A particle in a polyiamond of 28 triangles

·· ▼A ▲B ·· ·· ·· ·· ··
▼C ▲D ▼E ▲F ▼G ▲H ▼I ▲J
▲K ▼L ▲M ▼N ▲O ▼P ▲Q ··
▼R ▲S ▼T ▲U ▼V ▲W ▼X ··
·· ▼Y ·· ▼Z ▲a ▼b ·· ··

These equilateral triangles of side 1 are joined along their common edges. Bound the lowest eigenvalue λ₁ of the continuum −∇² with hard walls. Where is the particle?

Bounds are rounded outwards (lower ones down, upper ones up), and the tabulated levels μ are rounded down. Gaps come from the printed bounds.

The area is 7√3, so Faber–Krahn gives λ₁ ≥ 1.498. Along the three lattice directions, chord lengths ℓ are at most (5, 4, 4) in F, N, O and V; (4, 4, 4) in M, T and U; (5, 4, 3) in E and W. Each chord costs at least π²/ℓ², |∇ψ|² is 2/3 of the three squared derivatives' sum, and no triangle, listed or not, has a smaller Σ1/ℓ² than the first, so λ₁ ≥ (2π²/3)(1/25 + 1/16 + 1/16) ≥ 1.085.

Crouzeix–Raviart functions are linear on each triangle and match only at edge midpoints. Their lowest level μ obeys μu = 16u − 4s, where s sums u over the other edges of an edge's two triangles. By Collatz–Wielandt, the largest s/u for any positive u on the 33 inner edges bounds μ from below:

edge | u | s | s/u ≤
AB | 10 | 34 | 3.400
BE | 34 | 10 + 51 + 61 = 122 | 3.589
CD | 30 | 51 + 57 = 108 | 3.600
DE | 51 | 34 + 30 + 57 + 61 = 182 | 3.569
DL | 57 | 30 + 51 + 44 + 79 = 204 | 3.579
EF | 61 | 34 + 51 + 50 + 84 = 219 | 3.591
FG | 50 | 61 + 84 + 35 = 180 | 3.600
FN | 84 | 61 + 50 + 96 + 95 = 302 | 3.596
GH | 35 | 50 + 26 + 49 = 125 | 3.572
HI | 26 | 35 + 49 + 8 = 92 | 3.539
HP | 49 | 35 + 26 + 75 + 40 = 176 | 3.592
IJ | 8 | 26 | 3.250
KL | 44 | 57 + 21 + 79 = 157 | 3.569
KR | 21 | 44 + 30 = 74 | 3.524
LM | 79 | 57 + 44 + 96 + 87 = 284 | 3.595
MN | 96 | 84 + 79 + 87 + 95 = 345 | 3.594
MT | 87 | 79 + 96 + 61 + 75 = 311 | 3.575
NO | 95 | 84 + 96 + 75 + 86 = 341 | 3.590
OP | 75 | 49 + 95 + 86 + 40 = 270 | 3.600
OV | 86 | 95 + 75 + 75 + 62 = 307 | 3.570
PQ | 40 | 49 + 75 + 20 = 144 | 3.600
QX | 20 | 40 + 32 = 72 | 3.600
RS | 30 | 21 + 61 + 26 = 108 | 3.600
ST | 61 | 87 + 30 + 26 + 75 = 218 | 3.574
SY | 26 | 30 + 61 = 91 | 3.500
TU | 75 | 87 + 61 + 75 + 47 = 270 | 3.600
UV | 75 | 86 + 75 + 47 + 62 = 270 | 3.600
UZ | 47 | 75 + 75 + 17 = 167 | 3.554
VW | 62 | 86 + 75 + 32 + 30 = 223 | 3.597
WX | 32 | 20 + 62 + 30 = 112 | 3.500
Wb | 30 | 62 + 32 + 14 = 108 | 3.600
Za | 17 | 47 + 14 = 61 | 3.589
ab | 14 | 30 + 17 = 47 | 3.358

So μ ≥ 16 − 4×18/5 = 8/5, from CD, FG, OP, PQ, QX, RS, TU, UV and Wb. Liu's bound 1/λ₁ ≤ 1/μ + (0.1893h)² allows for what such functions miss on triangles of side h. With h = 1 it gives λ₁ ≥ 1.513. From above, take a continuous piecewise linear ψ with these values on the lattice with h = 1/2, where dots lie on the wall:

     ·   ·   ·
       ·   1   ·
 ·   ·   ·   3   ·   ·   ·   ·   ·
   ·   3   7   9   9   7   3   1   ·
     ·   9  14  16  14   9   ·   ·   ·
   ·   7  14  18  19  15   8   ·
 ·   4  10  16  19  18  13   5   ·
   ·   5   9  13  15  13   7   ·
     ·   3   ·   8   9   6   ·
       ·   ·   ·   4   4   ·
         ·       ·   ·   ·

With Σψ² = 4509 and Σψψ′ = 11871 over neighbouring pairs, λ₁ ≤ 32(13527 − 11871)/(13527 + 11871) ≤ 2.087. On finer meshes, the same two methods give:

h | edges | μ | lower | upper | gap/upper | time
1/2 | 150 | 1.8183 | 1.789 | 2.077 | 14% | 10 ms
1/4 | 636 | 1.881 | 1.873 | 1.977 | 5.3% | 20 ms
1/8 | 2616 | 1.9068 | 1.904 | 1.944 | 2.1% | 60 ms
1/16 | 10608 | 1.9168 | 1.916 | 1.932 | 0.83% | 0.6 s (also bounding λ₂ to λ₅)

Given λ₂ ≥ 4.29 from the last mesh, Lehmann–Goerisch with 2553 quartic functions narrows this to 1.923823 ≤ λ₁ ≤ 1.923883.

From the largest down, the probabilities in the best trial state, and in brackets those of the Crouzeix–Raviart eigenvector at h = 1 (both uncertified), are N 13.8% (12.8%), O 12.8% (11.1%), M 11.8% (11.5%), V 10.0% (8.4%), T 7.6% (8.4%), U 6.7% (6.7%), F 6.2% (6.8%), P 5.4% (4.9%), L 5.0% (5.7%), W 3.5% (2.8%), E 2.5% (3.7%), D 2.3% (3.4%) and the other 16 together 12.4% (13.8%).